Ground-state phase diagram of the Ising model on the rectangular lattice

The infinite rectangular lattice consists of the integer points (x, y), with metric R² = x² + 2y². Each site has a spin σ = ±1, and H = Σ J σᵢσⱼ − Σ h σᵢ, counting each pair once, with couplings labelled by symmetry class.

class | R² | example | pairs per site
1 | 1 | (0,0) to (1,0) | 1
2 | 2 | (0,0) to (0,1) | 1
5 | 6 | (0,0) to (2,1) | 2

Bound the ground-state energy per site, E₀, for all real J₁, J₂, J₅ and h.

With spatial averages M = ⟨σ⟩ and C = ⟨σᵢσⱼ⟩, the energy per site is E = −hM + J₁C₁ + J₂C₂ + 2J₅C₅. An inequality that holds in every state of a small cluster can be averaged over all the cluster's symmetry images. That makes it a linear constraint on these moments in any configuration, periodic or not. Below, a, b, c, … are the values on a cluster's sites, in order, and brackets give the classes of their pairs. A star marks the image under reversal of all spins.

On the pair a (0,0), b (2,1) [in class 5], L₁ = ⟨(1−a)(1−b)⟩ = 1 − 2M + C₅ ≥ 0.
On (0,0), (0,1) [in class 2], L₂ = ⟨(1−a)(1−b)⟩ = 1 − 2M + C₂ ≥ 0.
On (0,0), (1,0) [in class 1], L₃ = ⟨(1−a)(1−b)⟩ = 1 − 2M + C₁ ≥ 0.
On the parallelogram a (1,1), b (0,1), c (0,0), d (−1,0) [ab, cd in class 1; bc in 2; da in 5], one of a = b, b = c, c = d, d ≠ a must fail. Their failure rates obey 2(1 − C₁)/2 + (1 − C₂)/2 + (1 + C₅)/2 ≥ 1, or L₄ = 2 − 2C₁ − C₂ + C₅ ≥ 0.
On the parallelogram a (0,0), b (−1,0), c (1,1), d (0,1) [ab, cd in 1; da in 2; bc in 5], one of a = b, b = c, c = d, d ≠ a must fail. Their failure rates obey 2(1 − C₁)/2 + (1 − C₅)/2 + (1 + C₂)/2 ≥ 1, or L₅ = 2 − 2C₁ + C₂ − C₅ ≥ 0.
On the parallelogram a (0,1), b (0,0), c (−1,0), d (1,1) [bc, da in 1; ab in 2; cd in 5], one of a = b, b ≠ c, c ≠ d, d ≠ a must fail. Their failure rates obey (1 − C₂)/2 + 2(1 + C₁)/2 + (1 + C₅)/2 ≥ 1, or L₆ = 2 + 2C₁ − C₂ + C₅ ≥ 0.
On a (0,0), b (1,0), c (2,0), d (0,1), e (1,1), add these lines, whose means follow the arrows:
  −(a + b + d + e) → −4M
  2bc + ab + de → 4C₁
  ad + be → 2C₂
  −2cd → −2C₅
  ae − bd → 0, in a further class 3, with R² = 3
Over 2⁵ states the least sum is −4, so L₇ = 2 − 2M + 2C₁ + C₂ − C₅ ≥ 0.

These and their starred images, with the obvious 1 − C₂ ≥ 0 and 1 − C₅ ≥ 0, enclose a polytope with 11 vertices, listed here up to reversal. As E is linear, its least value at a vertex bounds E₀ from below.

vertex | k with Lₖ = 0 | M | C₁ | C₂ | C₅ | E
I | 1, 2, 3, 4, 5 | 1 | 1 | 1 | 1 | J₁ + J₂ + 2J₅ − h
II | 1, 1*, 2, 2*, 4, 5 | 0 | 1 | −1 | −1 | J₁ − J₂ − 2J₅
III | 3, 3*, 6, 7, 7* | 0 | −1 | 1 | 1 | J₂ + 2J₅ − J₁
IV | 1, 1*, 2, 2*, 3, 3*, 6, 7, 7* | 0 | −1 | −1 | −1 | −J₁ − J₂ − 2J₅
V | 1, 3, 6 | 1/3 | −1/3 | 1 | −1/3 | (3J₂ − J₁ − 2J₅ − h)/3
VI | 2, 3, 7 | 1/2 | 0 | 0 | 1 | (4J₅ − h)/2
VII | 1, 1*, 4, 6 | 0 | 0 | 1 | −1 | J₂ − 2J₅
VIII | 2, 2*, 5, 7, 7* | 0 | 0 | −1 | 1 | 2J₅ − J₂

Periodic structures realize these:
I: σ = +1 everywhere.
II: σ = −1 only where y ≡ 0 mod 2 (2-site cell).
III: σ = −1 only where x ≡ 0 mod 2 (2-site cell).
IV: σ = −1 only where x + y ≡ 0 mod 2 (2-site cell).
V: σ = −1 only where x ≡ 0 mod 3 (3-site cell).
VI: σ = −1 only where x + 2y ≡ 0 mod 4 (4-site cell).
VII: σ = −1 only where x ≡ 0, 1 mod 4 (4-site cell).
VIII: σ = −1 only where x + 2y ≡ 0, 1 mod 4 (4-site cell).

As all 11 are realized, the bound is always exact. A realized vertex is a ground state wherever no adjacent vertex (in brackets) is lower, for example:
VI: 2J₁ + 2J₂ ≥ h (I), 2J₂ + h ≥ 2J₁ (III), h ≥ 2J₁ + 2J₂ + 8J₅ (IV), h ≥ 2J₂ (VIII).
VII: J₁ + 4J₅ ≥ h (I), J₁ + 4J₅ + h ≥ 0 (I*), J₁ ≥ 2J₂ (II), J₁ + 2J₂ ≤ 0 (IV), 4J₅ ≥ J₁ + h (V), 4J₅ + h ≥ J₁ (V*).
VIII: J₁ + 2J₂ ≥ h (I), J₁ + 2J₂ + h ≥ 0 (I*), J₁ ≥ 4J₅ (II), 2J₂ ≥ J₁ (III), J₁ + 4J₅ ≤ 0 (IV), 2J₂ ≥ h (VI), 2J₂ + h ≥ 0 (VI*).

The last table starts from the box in which each moment has its own range, and admits the Lₖ by cluster size. It counts the region's vertices and those that a structure realizes. The searches whose results were kept took 0.04 s, with candidate clusters and inequalities already listed.

inequalities | vertices | realized | relative volume
none | 16 | 2 | 5.24
up to 2 sites | 9 | 5 | 1.31
up to 4 sites | 10 | 9 | 1.05
up to 5 sites | 11 | 11 | 1.00